Free energy of the Ising model with couplings of both signs on the checkerboard lattice with two types of bond

The infinite checkerboard lattice has sites A and B in each cell (x,y). With a bare letter meaning cell 0, the bonds of type 1 are the translates of A–A(1,0), A–B, A–B(1,0), A–B(0,−1) and A–B(1,−1); those of type 2 are the translates of B–B(0,1). Each site has a spin + or −, and δᵢⱼ is 1 for equal spins and 0 otherwise. The Boltzmann weight has a factor (2/3)^δᵢⱼ for each bond of type 1 and (5/3)^δᵢⱼ for each bond of type 2. Up to a shift of the energy's zero, that is H = −ΣJσᵢσⱼ with βJ₁ = −0.203 and βJ₂ = 0.255. Z sums these weights on a box of N sites with free boundaries. Bound p = lim (ln Z)/N, which is −βf per site.

Bounds are rounded outwards (lower ones down, upper ones up). Gaps and percentages come from the printed numbers.

The best product state found is uniform. By Gibbs–Bogoliubov, p is at least any state's entropy plus its mean log weight, here ln 2 + (5/4) ln(2/3) + (1/4) ln(5/3), so p ≥ 0.3140.

Order the sites by y, then x, then letter, and write the weight as a product of one factor W per site, which depends on that site and on a few earlier ones, its shield. Summing over the last site turns its W into a number R(shield), and so on backwards, so each site multiplies Z by between min R and max R. Moving a positive factor from some sites in one W to their translates in another leaves p unchanged, and can make R more even. Each site is numbered 0, and its shield 1, 2, … is the first k of its list.
A: A(−1,0), B(1,−1), B(0,−1), B(2,−1), B(−1,0), B(3,−1), B(−2,0), B(4,−1), B(−3,0), B(5,−1), B(−4,0), B(6,−1)
B: A, A(−1,0), B(0,−1), B(−1,0), B(1,−1), B(−2,0), B(2,−1), B(−3,0), B(3,−1), B(−4,0), B(4,−1), B(−5,0)
Shield states are listed up to reversing all spins.

With nothing moved, only the sites that interact with site 0 matter.
A: W = (2/3)^(δ₀₁ + δ₀₂ + δ₀₃), so R(+++) = 8/27 + 1 = 35/27, R(++−) = R(+−+) = R(+−−) = 4/9 + 2/3 = 10/9.
B: W = (2/3)^(δ₀₁ + δ₀₂) · (5/3)^δ₀₃, so R(+++) = 20/27 + 1 = 47/27, R(++−) = 4/9 + 5/3 = 19/9, R(+−+) = R(+−−) = 10/9 + 2/3 = 16/9.
Hence 10/9 × 47/27 ≤ e^(2p) ≤ 35/27 × 19/9, and 0.329 ≤ p ≤ 0.504.

At k = 3, move factors from 1,3 of A to 0,2 of A; 1,2 of B to 0,1 of A; 1,3 of B to 0,3 of A and 2,3 of B to 0,2 of A.
A: W = (2/3)^(δ₀₁ + δ₀₂ + δ₀₃) · (8/7)^(δ₀₂ − δ₁₃) · (13/12)^δ₀₁ · (10/11)^(δ₀₂ + δ₀₃), so R(+++) = 0.265 + 0.875 = 1.140, R(++−) = 0.500 + 0.606 = 1.106, R(+−+) = 0.3830 + 0.6061 = 0.9891, R(+−−) = 0.722 + 0.420 = 1.142.
B: W = (2/3)^(δ₀₁ + δ₀₂) · (5/3)^δ₀₃ · (12/13)^δ₁₂ · (11/10)^(δ₁₃ + δ₂₃), so R(+++) = 0.827 + 1.117 = 1.944, R(++−) = 0.4103 + 1.5385 ≈ 1.949, R(+−+) = R(+−−) = 1.2222 + 0.7333 ≈ 1.956.
Hence, rounding outwards, 0.9890 × 1.944 ≤ e^(2p) ≤ 1.143 × 1.956, and 0.326 ≤ p ≤ 0.403.

At k = 4, move factors from 1,2 of A to 0,4 of A; 1,3 of A to 0,2 of A; 2,3 of A to 0,4 of B; 1,2 of B to 0,1 of A; 1,3 of B to 0,3 of A and 2,3 of B to 0,2 of A.
A: W = (2/3)^(δ₀₁ + δ₀₂ + δ₀₃) · (20/19)^(δ₀₄ − δ₁₂) · (12/11)^(δ₀₁ + δ₀₂ − δ₁₃) · (21/23)^δ₂₃ · (19/21)^δ₀₃ · (13/14)^δ₀₂, so R(++++) = 1.043, R(+++−) = 0.236 + 0.837 = 1.073, R(++−+) = 1.064, R(++−−) = 1.070, R(+−++) = 0.423 + 0.619 = 1.042, R(+−+−) = 1.054, R(+−−+) = 1.071, R(+−−−) = 1.056.
B: W = (2/3)^(δ₀₁ + δ₀₂) · (5/3)^δ₀₃ · (23/21)^δ₀₄ · (11/12)^δ₁₂ · (21/19)^δ₁₃ · (14/13)^δ₂₃, so R(++++) = 1.976, R(+++−) = 2.003, R(++−+) = 0.446 + 1.528 = 1.974, R(++−−) = 2.081, R(+−++) = 1.345 + 0.737 = 2.082, R(+−+−) = 2.035, R(+−−+) = 1.983, R(+−−−) = 2.028.
Hence, rounding outwards, 1.042 × 1.973 ≤ e^(2p) ≤ 1.073 × 2.082, and 0.360 ≤ p ≤ 0.402.

Next, arbitrary moved factors are optimized for each side separately, the lower one by a local search. The upper bound is then the Markov entropy decomposition, which replaces the entropy per site by that of a site given its shield. Gaps are relative to Δ = p − 0.3140, the gain over uniformly random states, which is 0.0690 at the midpoint of the best bounds.
k | shield states | p ≥ | p ≤ | gap/Δ | time
3 | 8 | 0.355 | 0.401 | 67% | 0.07 s
4 | 16 | 0.374 | 0.391 | 25% | 0.1 s
5 | 32 | 0.3792 | 0.3863 | 10% | 0.09 s
6 | 64 | 0.3821 | 0.3839 | 2.6% | 0.1 s
8 | 256 | 0.38286 | 0.38316 | 0.43% | 0.2 s
10 | 1,024 | 0.382984 | 0.383039 | 0.080% | 1 s
12 | 4,096 | 0.3830065 | 0.3830161 | 0.014% | 29 s

Adding B(3,−1) for A and B(−2,0) for B at k = 6 divides the gap by 3.9, while adding B(−1,0) for A and B(1,−1) for B at k = 5 removes 58% of it. The Bethe approximation, 0.3812, lies 2.6% of Δ below the best lower bound. At k = 8, the upper bound is 0.504 with nothing moved, no better with one-site factors, 0.38360 with pairs, no better with triples and 0.38316 with four-site factors, as with all factors.

The local distribution that attains the k = 12 upper bound has, uncertified, ⟨δᵢⱼ⟩ = 0.403 on type 1 and ⟨δᵢⱼ⟩ = 0.658 on type 2, against 0.500 and 0.500 in the product state. With the weight (5/3)^(δᵢⱼ) changed to w^(δᵢⱼ), w = 500/303 gives p ≤ 0.3797464 and w = 101/60 gives p ≤ 0.3862972. As p is convex in ln w, with slope (1/2)⟨δᵢⱼ⟩ on type 2, chords to p ≥ 0.3830065 prove 0.6552 ≤ ⟨δᵢⱼ⟩ ≤ 0.6615, averaged over bonds of type 2.